Is the ground state in a magnetic field rotationally symmetric?

(a) A particle in the plane has H = −∇² − BL + B²r²/4 + v, with L its angular momentum, B = 3 and v = r⁴/2 + 4/r. Let E(m) be its lowest energy with L = m. Without a field the ground state has m = 0. Prove or refute that it still has.
(b) As in (a), with B = 6.
(c) As in (a), with B = 10.

Bounds are rounded outwards (lower ones down, upper ones up). Differences and percentages come from the rounded numbers as printed.

(a) For ψ = rᵐe^(imθ)f(r) with m ≥ 0, f is a radial function in 2m + 2 dimensions with V = v + B²r²/4 − mB, and E(−m) = E(m) + 2mB.

For m = 1, V = r⁴/2 + 9r²/4 − 3 + 4/r. The state f = e^(−a²r²/2) has ⟨rⁿ⁺²⟩/⟨rⁿ⟩ = (n + 4)/(2a²) and ⟨r⟩ = 3√π/(4a), and kinetic energy 2a². So ⟨H⟩ = 2a² + 3/a⁴ + 9/(2a²) − 3 + 2√π·a, which has a minimum near a = 1.25, and a = 4/3 gives E(1) ≤ 32/9 + 243/256 + 81/32 − 3 + 8√π/3 < 8.77.

For m = 0, V = r⁴/2 + 9r²/4 + 4/r. For real W(r), integrating ‖ψ′ + Wψ‖² by parts gives H = A†A + U, with A = d/dr + W and U = V + div W − W², where div W = W′ + W/r (it is enough to treat ψ that vanish near r = 0). As A†A ≥ 0, E(0) ≥ inf U, and a number lies under U if the difference can be written with no negative term. With W = br + a, U = r⁴/2 + (9/4 − b²)r² − 2abr + 2b − a² + (a + 4)/r, and inf U is largest near a = −2.04 and b = 2.84. For W = 14r/5 − 2,
  div W = 28/5 − 2/r and W² = 196r²/25 − 56r/5 + 4
  U = r⁴/2 − 559r²/100 + 56r/5 + 8/5 + 2/r
  r(U − 967/100) = r⁵/2 − 559r³/100 + 56r²/5 − 807r/100 + 2 = (r − 7/5)²[(r − 2/3)²(r/2 + 109/132) + (273/220)(r − 167/234)²] + (961/26000)(r − 33/31)² ≥ 0
so E(0) ≥ 967/100 = 9.67.

So the claim is false. Uncertified, the levels for m = 0 to 3 are 9.872, 8.461, 8.469 and 9.061. The proved E(0) − E(1) ≥ 9.67 − 8.77 = 0.9 is 64% of the numerical difference.

(b) For m = 3, V = r⁴/2 + 9r² − 18 + 4/r. The state f = e^(−a²r²/2) has ⟨rⁿ⁺²⟩/⟨rⁿ⟩ = (n + 8)/(2a²) and ⟨r⟩ = 35√π/(32a), and kinetic energy 4a². So ⟨H⟩ = 4a² + 10/a⁴ + 36/a² − 18 + 5√π·a/4, which has a minimum near a = 1.74, and a = 5/3 gives E(3) ≤ 100/9 + 162/125 + 324/25 − 18 + 25√π/12 < 11.06.

For m = 0, V = r⁴/2 + 9r² + 4/r. With W = ar, U = r⁴/2 + (9 − a²)r² + 2a + 4/r, and inf U is largest near a = 1.98. For W = 2r,
  div W = 4 and W² = 4r²
  U = r⁴/2 + 5r² + 4 + 4/r
  r(U − 12) = r⁵/2 + 5r³ − 8r + 4 = (r − 2/3)²(r³/2 + 2r²/3 + 17r/3 + 251/39) + (289/351)(r − 20/17)² ≥ 0
so E(0) ≥ 12.

So the claim is false. Uncertified, the levels for m = 0 to 5 are 15.150, 12.143, 11.203, 10.920, 10.967 and 11.228. The proved E(0) − E(3) ≥ 12 − 11.06 = 0.94 is 22% of the numerical difference.

(c) For m = 5, V = r⁴/2 + 25r² − 50 + 4/r. The state f = e^(−a²r²/2) has ⟨rⁿ⁺²⟩/⟨rⁿ⟩ = (n + 12)/(2a²) and ⟨r⟩ = 693√π/(512a), and kinetic energy 6a². So ⟨H⟩ = 6a² + 21/a⁴ + 150/a² − 50 + 63√π·a/64, which has a minimum near a = 2.23, and a = 7/3 gives E(5) ≤ 98/3 + 243/343 + 1350/49 − 50 + 147√π/64 < 15.00.

For m = 0, V = r⁴/2 + 25r² + 4/r. With W = ar, U = r⁴/2 + (25 − a²)r² + 2a + 4/r, and inf U is largest near a = 3.49. For W = 3r,
  div W = 6 and W² = 9r²
  U = r⁴/2 + 16r² + 6 + 4/r
  r(U − 575/32) = r⁵/2 + 16r³ − 383r/32 + 4 = (r − 1/2)²(r³/2 + r²/2 + 129r/8 + 16) + r³/4 ≥ 0
so E(0) ≥ 575/32 > 17.96.

So the claim is false. Uncertified, the levels for m = 0 to 5 are 22.181, 17.616, 16.055, 15.306, 14.917 and 14.734. The proved E(0) − E(5) ≥ 17.96 − 15 = 2.96 is 40% of the numerical difference.